Two electrons in a quartic double well, in one dimension

Two electrons (ħ = m = 1) move in the continuum on the whole line, in the potential v(x) = 0.02x⁴ − 0.04x². They have the softened Coulomb repulsion w(r) = 2/√(r² + 0.0625). E is the lowest singlet, and E′ the lowest triplet.

Bounds, including those on v, orbital energies and Onsager's cost, are rounded outwards (lower ones down, upper ones up); a tiny safety margin can shift even round values. Gaps come from the printed numbers.

Cutting the line at ±6 with Neumann conditions can only lower E, and v ≥ 24.479 outside. With one or two electrons out there, their repulsion dropped and the rest bounded as below, the energy is at least 0.135 + 24.479 = 24.614 or 2 × 24.479 = 48.958. So a lower bound for |x| < 6 holds on the whole line, up to 24.614.

Inside the cuts, orbitals 1 to 4 have energies of at least 0.135, 0.539, 1.125, 1.805. Dropping w gives E ≥ 2 × 0.135 = 0.270.

Onsager: w is positive definite, so the two electrons with countercharges 0.4 and 0.4 at −1.5 and 1.5 have energy ≥ 0, self-terms included. In place of their repulsion, v gains 0.4w(|x + 1.5|) + 0.4w(|x − 1.5|), at a cost of ½(2 + 0.4² + 0.4²)w(0) + 0.16w(3) ≤ 9.387. The new levels inside the cuts give E ≥ 2 × 1.613 − 9.387 = −6.161, worse than dropping w.

A preliminary trial state gives E ≤ 1.54. Bazley's inequality w ≥ P[P(w + c)⁻¹P]⁻¹P − c holds for any projection P and shift c > 0. If P keeps the orbital products with energy under the cutoff 1.54 + c, all others stay at or above 1.54, and a finite matrix gives the bound. For the orbitals (1,1) alone, ⟨w⟩ ≈ 2.619 would become 1/0.5974 − 0.1 ≈ 1.574 at c = 0.1. The cutoff 1.64 keeps (1,1), (1,2), (1,3) and (2,2), where 1/(w + 0.1) ≈ [[0.597, 0, −0.236, −0.273], [0, 0.506, 0, 0], [−0.236, 0, 0.772, 0.351], [−0.273, 0, 0.351, 0.863]]. From unrounded entries and orbital energies, H becomes [[2.228, 0, 0.407, 0.485], [0, 2.552, 0, 0], [0.407, 0, 2.832, −0.551], [0.485, 0, −0.551, 2.515]], which gives 1.528. The best trial state's main configurations in the first eight orbitals have these uncertified weights.
orbitals | energy | in that matrix's lowest state | in the best trial state
(1,1) | 2 × 0.135 = 0.270 | 0.4500 | 0.4540
(2,2) | 2 × 0.539 = 1.078 | 0.3417 | 0.3410
(1,3) | 0.135 + 1.125 = 1.260 | 0.2083 | 0.2042
(2,4) | 0.539 + 1.805 = 2.344 | left out | 0.0005
all others | – | under 0.0005 | 0.0003

Rayleigh–Ritz with walls at ±6 gives upper bounds, and gaps are relative to w's effect, 1.26.
c | cutoff | Neumann states | lower | upper | gap | time
0.1 | 1.64 | 4 | 1.5282 | 1.5318 | 0.29% | 20 ms
2 | 3.54 | 12 | 1.52997 | 1.53070 | 0.058% | 30 ms
7 | 8.54 | 41 | 1.53024 | 1.53049 | 0.020% | 30 ms
15 | 16.54 | 105 | 1.530316 | 1.530382 | 0.0052% | 40 ms
30 | 31.54 | 267 | 1.530335 | 1.530353 | 0.0014% | 80 ms
At the fixed cutoff 16.54, c = 0.75 gives 1.530124, c = 7.5 gives 1.530277, c = 15 gives 1.530316 and c = 16.5 gives only the omitted states' 16.54 − 16.5 = 0.04. Altogether 1.530335 ≤ E ≤ 1.530353.

The same method encloses the other state.
state | bound without w (inside the cuts) | main orbitals and weight | lower | upper | minus E
lowest triplet | 0.674 | (1,2), 89% | 1.539868 | 1.539884 | [0.009515, 0.009549]

Other repulsions give:
w | E | E′ − E
0.2/√(r² + 0.0625) | [0.50851, 0.50855] | [0.26713, 0.26719]
0.5/√(r² + 0.0625) | [0.77885, 0.77893] | [0.13999, 0.14009]
1/√(r² + 0.0625) | [1.09005, 1.09011] | [0.05098, 0.05107]
3/√(r² + 0.0625) | [1.89556, 1.89558] | [0.00232, 0.00236]